Three qubits on a triangle with antisymmetric exchange, and two modes with transverse coupling

With Pauli matrices X, Y, Z and untruncated oscillators a and b, in units of a's quantum,
H = 0.25(Z₁ + Z₂) + 0.5Z₃ − 0.5(X₁Z₂ − Z₁X₂ − X₁Z₃ + Z₁X₃ + X₂Z₃ − Z₂X₃) + a†a + 1.5b†b + 0.6(X₁ + X₂ + X₃)(a + a†) + (0.2(X₁ + X₃) − 0.4X₂)(b + b†).
Bound the ground energy E from below, by sums of squares and by constraints on the ground state's moments.

Bounds are rounded outwards (lower ones down, upper ones up). Gaps and percentages come from the printed numbers, unless stated otherwise.

H is real. A Ritz state with up to 17 quanta gives E ≤ −3.335830, which is S ≈ 1.40 below the uncoupled level at −1.940. Dropping the squares A†A with A = 0.6(X₁ + X₂ + X₃) + a and 1.5A†A with A = (2/15)(X₁ + X₃) − (4/15)X₂ + b leaves −1.24 + 0.25(Z₁ + Z₂) + 0.5Z₃ − (46/75)(X₁X₂ + X₂X₃) − 0.5(X₁Z₂ − Z₁X₂ − X₁Z₃ + Z₁X₃ + X₂Z₃ − Z₂X₃) − (58/75)X₁X₃, so E ≥ −3.4078, a gap of 0.051 S.

Any other squares A†A may be dropped too, if what remains acts on the qubits alone. Letting A combine a, a†, b, b† and qubit operators of the same symmetry gives −3.3442, closing 88% of that gap. Further terms in A, the best pair first, with the runners-up in brackets:
X₂X₃a and X₂X₃a†: −3.3379, 97% closed (in their place, the pair with X₁X₃a would reach about −3.3382 and that with X₁X₂a −3.3391).
X₁X₃b and X₁X₃b†: −3.3375, 98% closed (in their place, the pair with Z₁Z₂Z₃a would reach about −3.3375 and that with Z₁Y₂Y₃a −3.3375).
Z₁Y₂Y₃a and Z₁Y₂Y₃a†: −3.3371, 98% closed (in their place, the pair with Z₁Z₂Z₃a would reach about −3.3371 and that with Y₁Z₂Y₃a −3.3371).
X₁X₂b and X₁X₂b†: −3.33681, 99% closed (in their place, the pair with iY₂X₃b would reach about −3.33683 and that with Z₂b −3.33683).

Allowing every A that is linear in the oscillators is the same as minimizing ⟨H⟩ over moments of degree 2 with all ⟨A†A⟩ ≥ 0, and gives −3.33607. An eigenstate also has ⟨[H, O]⟩ = 0, which that optimum violates. Of the most violated cases, these four gain most, with shares from unrounded bounds:
[H, X₂Z₃a] = −0.6Z₃ − 0.6iX₂Y₃ − 0.6X₁X₂Z₃ − X₂Z₃a + 0.5iY₂Z₃a − i(X₁Y₂Z₃a − Z₁X₂Y₃a) − 1.2i(X₂Y₃a² + X₂Y₃a†a) − 0.4i(X₂Y₃ab + X₂Y₃b†a) has the mean 0.0033. Imposed alone, it closes under 1% of what is left.
[H, X₁Z₃a] = −0.6Z₃ − 0.6iX₁Y₃ − 0.6X₁X₂Z₃ − X₁Z₃a + 0.5iY₁Z₃a − i(X₁Z₂Y₃a − Y₁X₂Z₃a) − 1.2i(X₁Y₃a² + X₁Y₃a†a) − 0.4i(X₁Y₃ab + X₁Y₃b†a) has the mean 0.0033. Imposed alone, it closes under 1% of what is left.
[H, X₂X₃a²] = −1.2(X₂a + X₃a) − 1.2X₁X₂X₃a + i(Y₂a² − Y₃a²) − 2X₂X₃a² + iX₂Y₃a² + 0.5iY₂X₃a² + i(X₁X₂Y₃a² − X₁Y₂X₃a²) has the mean −0.0054. Imposed alone, it closes under 1% of what is left.
[H, X₁X₃a²] = −1.2(X₁a + X₃a) − 1.2X₁X₂X₃a − i(Y₁a² − Y₃a²) − 2X₁X₃a² + iX₁Y₃a² + 0.5iY₁X₃a² − i(X₁X₂Y₃a² − Y₁X₂X₃a²) has the mean −0.0052. Imposed alone, it closes under 1% of what is left.
A ground state has ⟨O†[H, O]⟩ ≥ 0 as well, since O cannot lower its energy. The cases that limit the fourth moments are
O = a²: ⟨1.2(X₁a†²a + X₂a†²a + X₃a†²a) + 2a†²a²⟩ ≤ 0.
O = ab: ⟨0.2(X₁a†b†a + X₃a†b†a) − 0.4X₂a†b†a + 0.6(X₁a†b†b + X₂a†b†b + X₃a†b†b) + 2.5a†b†ab⟩ ≤ 0.
O = b²: ⟨0.4(X₁b†²b + X₃b†²b) − 0.8X₂b†²b + 3b†²b²⟩ ≤ 0.

In the table O runs over the products whose commutator fits the degree, and ⟨Oᵢ†[H, Oⱼ]⟩ is a positive matrix. A row keeps the bound from a subset of its constraints if that came out higher.
constraints | moments | lower bound | gap/S | time
degree 2: squares | 491 | −3.33607 | 1.7e-4 | 0.2 s
and [H, O] | 491 | −3.335904 | 5.3e-5 | 0.4 s
and O†[H, O] | 491 | −3.335893 | 4.5e-5 | 2 s
degree 4: squares alone | 2263 | −3.33607 | 1.7e-4 | 20 s
and O†[H, O] for O = a², ab, b² | 2263 | −3.33595 | 8.6e-5 | 20 s
and [H, O] | 2263 | −3.335849 | 1.4e-5 | 30 s
and O†[H, O] | 2263 | −3.335849* | 1.4e-5 | 500 s
*Proved, but the solver was too inaccurate to tell whether these constraints give more.
Squares of degree 4 alone gain nothing, as their quartic terms cannot cancel. The solver's residuals are bounded with the ground state's ‖aᵏψ‖ ≤ 1.8ᵏ and ‖bᵏψ‖ ≤ (8/15)ᵏ, which follow from taking those powers for O.

With ⟨H⟩ held below the Ritz bound, the sixth row encloses these moments of the equal mixture of ground states:
moment | first row's optimum (uncertified) | proved
⟨Z₁⟩ | −0.124 | [−0.125, −0.121]
⟨Z₂⟩ | −0.127 | [−0.127, −0.124]
⟨Z₃⟩ | −0.258 | [−0.2582, −0.2579]
⟨X₁Z₂⟩ | −0.015 | [−0.08, 0.02]
⟨Z₁X₂⟩ | −0.025 | [−0.09, 0.01]
⟨X₁Z₃⟩ | −0.040 | [−0.17, 0.02]
⟨Z₁X₃⟩ | −0.018 | [−0.08, 0.01]
⟨X₂Z₃⟩ | −0.045 | [−0.18, 0.02]
⟨Z₂X₃⟩ | −0.020 | [−0.09, 0.01]